¹⁰Be in Elliott's model with Majorana exchange, spin–orbit coupling and pairing: Casimir bounds

¹⁰Be is modelled as two protons and four neutrons in the p shell, a finite basis of three oscillator orbitals, outside ⁴He. In MeV,
H = −0.2 Q·Q − 0.5 M − Σl·s − 0.4 P,
where Q = Σ √(16π/5) r²Y₂ is Elliott's quadrupole operator within the shell (oscillator length 1), M sums the exchange of positions over all pairs, Σl·s is the spin–orbit coupling, and P is isovector pairing, which has the eigenvalue 3 on one fully coherent L = S = 0 pair. Bound the ground-state energy E.

Bounds are rounded outwards (lower ones down, upper ones up). Gaps come from the printed numbers.

E is at least the sum of the terms' separate minima, which group theory bounds. Q·Q = 4C − 3L(L + 1) ≤ 4C, with the SU(3) Casimir C = λ² + μ² + λμ + 3λ + 3μ. The orbital symmetry is a Young diagram of 6 boxes, with at most four columns (for the four spin–isospin states), the first two holding at least 4. Its greatest C comes from giving its rows to orbitals (n_z, n_x, n_y) in an extreme order, with λ = Σ(n_z − n_x) and μ = Σ(n_x − n_y). For [4 2],
4·(1,0,0) + 2·(0,1,0) = (4, 2, 0), so (λ, μ) = (2, 2) and C = 24.
M is fixed by the diagram, as pairs in a row minus pairs in a column: 7 − 2 = 5.
The five diagrams are:
diagram | quanta | (λ, μ) | C | M | −0.8 C − 0.5 M
[4 2] | (4, 2, 0) | (2, 2) | 24 | 5 | −21.7
[4 1 1] | 4·(1,0,0) + (0,1,0) + (0,0,1) = (4, 1, 1) | (3, 0) | 18 | 3 | −15.9
[3 3] | 3·(1,0,0) + 3·(0,1,0) = (3, 3, 0) | (0, 3) | 18 | 3 | −15.9
[3 2 1] | 3·(1,0,0) + 2·(0,1,0) + (0,0,1) = (3, 2, 1) | (1, 1) | 9 | 0 | −7.2
[2 2 2] | 2·(1,0,0) + 2·(0,1,0) + 2·(0,0,1) = (2, 2, 2) | (0, 0) | 0 | −3 | 1.5

Next, l·s is 1/2 in p3/2 and −1 in p1/2. Filling in that order with protons and with neutrons, Σl·s ≤ [2·(1/2)] + [4·(1/2)] = 3. The SO(5) quasi-spin Casimir gives P = (6 − v)(12 − v)/8 + [t(t + 1) − T(T + 1)]/2, when v nucleons of isospin t are unpaired. For T ≥ 1, its greatest values are 8 at (v, t, T) = (0, 0, 1), 5 at (2, 1, 1), 3 at (0, 0, 3), 3 at (2, 1, 2) and 2 at (2, 0, 2). Together, E ≥ −21.7 − 1·3 − 0.4·8 = −27.9 MeV.

The density-matrix conditions DQG (⟨O†O⟩ ≥ 0 for O quadratic in the nucleon operators) and T1, T2 (⟨O†O + OO†⟩ ≥ 0 for cubic O), averaged over isospin with ⟨T²⟩ ≥ 2, treat the terms together. The caps Q·Q ≤ 96, M ≤ 5, Σl·s ≤ 3 and P ≤ 8 can be added to them. Gaps to the best upper bound are shares of the quadrupole energy's cap, 19.2 MeV, and the relaxations' means are uncertified.
method | bound | gap | ⟨Q·Q⟩ | ⟨M⟩ | ⟨Σl·s⟩ | ⟨P⟩ | time
separate minima | ≥ −27.90 | 15% | – | – | – | – | –
DQG | ≥ −29.50 | 23% | 113.06 | 6.43 | 0.48 | 7.96 | 30 ms
DQG, caps | ≥ −26.29 | 6.7% | 94.50 | 5.00 | 1.95 | 7.34 | 30 ms
DQG, T1, T2 | ≥ −25.33 | 1.7% | 94.45 | 4.90 | 0.94 | 7.60 | 70 ms
DQG, T1, T2, caps | ≥ −25.33 | 1.7% | 94.45 | 4.90 | 0.94 | 7.60 | 70 ms
Hartree–Fock | ≤ −18.89 | – | 70.56 | 4.79 | 0.79 | 4.00 | 50 ms
diagonalization | ≤ −25.00 | – | 94.50 | 4.90 | 0.74 | 7.29 | 8 ms

The DQG optimum exceeds Q·Q's cap by 17.06 and M's cap by 1.43. Adding one cap alone raises its bound to −26.66 for Q·Q and −26.29 for M, and the others change nothing to these digits. With T1 and T2, the caps add nothing to these digits. In the best trial state, the terms fall short of their caps by 0.2·(96 − 94.50) ≈ 0.30 MeV (Q·Q), 0.5·(5 − 4.90) ≈ 0.05 MeV (M), 1·(3 − 0.74) ≈ 2.26 MeV (Σl·s) and 0.4·(8 − 7.29) ≈ 0.28 MeV (P). In all, −25.33 ≤ E ≤ −25.00 MeV, with the lower bound from the row for DQG, T1 and T2, whose own certificate isn't printed. Any other diagram raises the separate minima by at least 5.8, and E is at most 2.9 above them, so the ground state has weight at least 1 − 2.9/5.8 ≥ 0.50 in [4 2].